Ground-state phase diagram of the Ising model on the checkerboard lattice

The infinite checkerboard lattice consists of the integer points (x, y) with x + y odd, with metric R² = x² + y². Only symmetries that also keep the grid of points with x and y both even count. Each site has a spin σ = ±1, and H = Σ J σᵢσⱼ − Σ h σᵢ, counting each pair once, with couplings labelled by symmetry class.

class | R² | example | pairs per site
1 | 2 | (1,0) to (0,1) | 2
2 | 4 | (−1,0) to (1,0) | 1
3 | 8 | (−1,0) to (1,2) | 2

Bound the ground-state energy per site, E₀, for all real J₁, J₂, J₃ and h.

With spatial averages M = ⟨σ⟩ and C = ⟨σᵢσⱼ⟩, the energy per site is E = −hM + 2J₁C₁ + J₂C₂ + 2J₃C₃. An inequality that holds in every state of a small cluster can be averaged over all the cluster's symmetry images. That makes it a linear constraint on these moments in any configuration, periodic or not. Below, a, b, c, … are the values on a cluster's sites, in order, and brackets give the classes of their pairs. A star marks the image under reversal of all spins.

On the pair a (−1,0), b (1,2) [in class 3], L₁ = ⟨(1−a)(1−b)⟩ = 1 − 2M + C₃ ≥ 0.
On (−1,0), (1,0) [in class 2], L₂ = ⟨(1−a)(1−b)⟩ = 1 − 2M + C₂ ≥ 0.
On (1,0), (0,1) [in class 1], L₃ = ⟨(1−a)(1−b)⟩ = 1 − 2M + C₁ ≥ 0.
On the straight row a (0,−1), b (1,0), c (2,1) [ab, bc in class 1; ac in 3], ⟨(a−b+c)²⟩ = 3 − 4C₁ + 2C₃ ≥ 1, as the sum is odd, so L₄ = 1 − 2C₁ + C₃ ≥ 0.
On (−1,0), (1,0), (0,1) [ac, bc in 1; ab in 2], (a+b−c)² ≥ 1 gives L₅ = 1 − 2C₁ + C₂ ≥ 0.
On the sites of L₄, (a+b+c)² ≥ 1 gives L₆ = 1 + 2C₁ + C₃ ≥ 0.
On the square a (0,−1), b (−1,0), c (1,0), d (0,1) [ab, ac, bd, cd in 1; ad, bc in 2], ⟨(a+b+c+d−1)²⟩ = 5 − 8M + 8C₁ + 4C₂ ≥ 1, so L₇ = 1 − 2M + 2C₁ + C₂ ≥ 0.
On a (−1,0), b (1,0), c (−2,1), d (0,1), e (1,2) [ac, ad, bd, de in 1; ab in 2; be, cd in a further class 2′, with R² = 4; ae in 3; bc, ce in a further class 4, with R² = 10], ⟨(2a−b+c+d+e−1)²⟩ = 9 − 8M + 8C₁ − 4C₂ + 4C₃ ≥ 1, so L₈ = 2 − 2M + 2C₁ − C₂ + C₃ ≥ 0.

These and their starred images, with the obvious 1 − C₂ ≥ 0 and 1 − C₃ ≥ 0, enclose a polytope with 14 vertices, listed here up to reversal. As E is linear, its least value at a vertex bounds E₀ from below.

vertex | k with Lₖ = 0 | M | C₁ | C₂ | C₃ | E
I | 1, 2, 3, 4, 5 | 1 | 1 | 1 | 1 | 2J₁ + J₂ + 2J₃ − h
II | 3, 3*, 6, 7, 7*, 8, 8* | 0 | −1 | 1 | 1 | J₂ + 2J₃ − 2J₁
III | 1, 3, 8 | 1/2 | 0 | 1 | 0 | (2J₂ − h)/2
IV | 2, 3, 7 | 1/2 | 0 | 0 | 1 | (4J₃ − h)/2
V | 1, 2, 3, 7 | 1/2 | 0 | 0 | 0 | −h/2
VI | 2, 2*, 5, 7, 7* | 0 | 0 | −1 | 1 | 2J₃ − J₂
VII | 1, 3, 6, 7, 8 | 1/3 | −1/3 | 1/3 | −1/3 | (J₂ − 2J₁ − 2J₃ − h)/3
VIII | 1, 1*, 4, 6, 8, 8* | 0 | 0 | 1 | −1 | J₂ − 2J₃
IX | 1, 1*, 2, 2*, 4, 5, 6, 7, 7* | 0 | 0 | −1 | −1 | −J₂ − 2J₃

Periodic structures realize these:
I: σ = +1 everywhere.
II: σ = −1 only where x ≡ 0 mod 2 (2-site cell).
III: σ = −1 only where y ≡ 0 mod 4 (4-site cell).
IV: σ = −1 only at (0,1), with periods (2,2), (2,−2) (4-site √2×√2 cell).
V: σ = −1 only where y ≡ 1 mod 4 (4-site cell).
VI: σ = −1 only where x − y ≡ 1 mod 4 (4-site √2×√2 cell).
VII: σ = −1 only where y ≡ 0 mod 3 (6-site cell).
VIII: σ = −1 only at (1,0), (3,0), (0,1), (0,3), with periods (4,0), (0,4) (8-site 2×2 cell).
IX: σ = −1 only at (1,0), (0,1), (2,1), (1,2), with periods (4,0), (0,4) (8-site 2×2 cell).

As all 14 are realized, the bound is always exact. A realized vertex is a ground state wherever no adjacent vertex (in brackets) is lower, for example:
VII: 2J₂ + 8J₃ + h ≥ 4J₁ (II), 4J₁ + 4J₂ + 4J₃ ≥ h (III), 4J₁ + 4J₃ ≥ 2J₂ + h (V), 2J₁ + 2J₂ + h ≥ 4J₃ (VIII), 2J₁ + h ≥ 4J₂ + 4J₃ (IX).
VIII: 2J₁ + 4J₃ ≥ h (I), 2J₁ + 4J₃ + h ≥ 0 (I*), 2J₃ ≥ J₁ (II), 4J₃ ≥ h (III), 4J₃ + h ≥ 0 (III*), 4J₃ ≥ 2J₁ + 2J₂ + h (VII), 4J₃ + h ≥ 2J₁ + 2J₂ (VII*), J₂ ≤ 0 (IX).
IX: 2J₁ + 2J₂ + 4J₃ ≥ h (I), 2J₁ + 2J₂ + 4J₃ + h ≥ 0 (I*), J₂ + 2J₃ ≥ J₁ (II), 2J₂ + 4J₃ ≥ h (V), 2J₂ + 4J₃ + h ≥ 0 (V*), J₃ ≥ 0 (VI), 4J₂ + 4J₃ ≥ 2J₁ + h (VII), 4J₂ + 4J₃ + h ≥ 2J₁ (VII*), J₂ ≥ 0 (VIII).

The last table starts from the box in which each moment has its own range, and admits the Lₖ by cluster size. It counts the region's vertices and those that a structure realizes. The searches whose results were kept took under 0.01 s, with candidate clusters and inequalities already listed.

inequalities | vertices | realized | relative volume
none | 16 | 2 | 8.35
up to 2 sites | 9 | 3 | 2.09
up to 3 sites | 11 | 6 | 1.18
up to 4 sites | 14 | 12 | 1.01
up to 5 sites | 14 | 14 | 1.00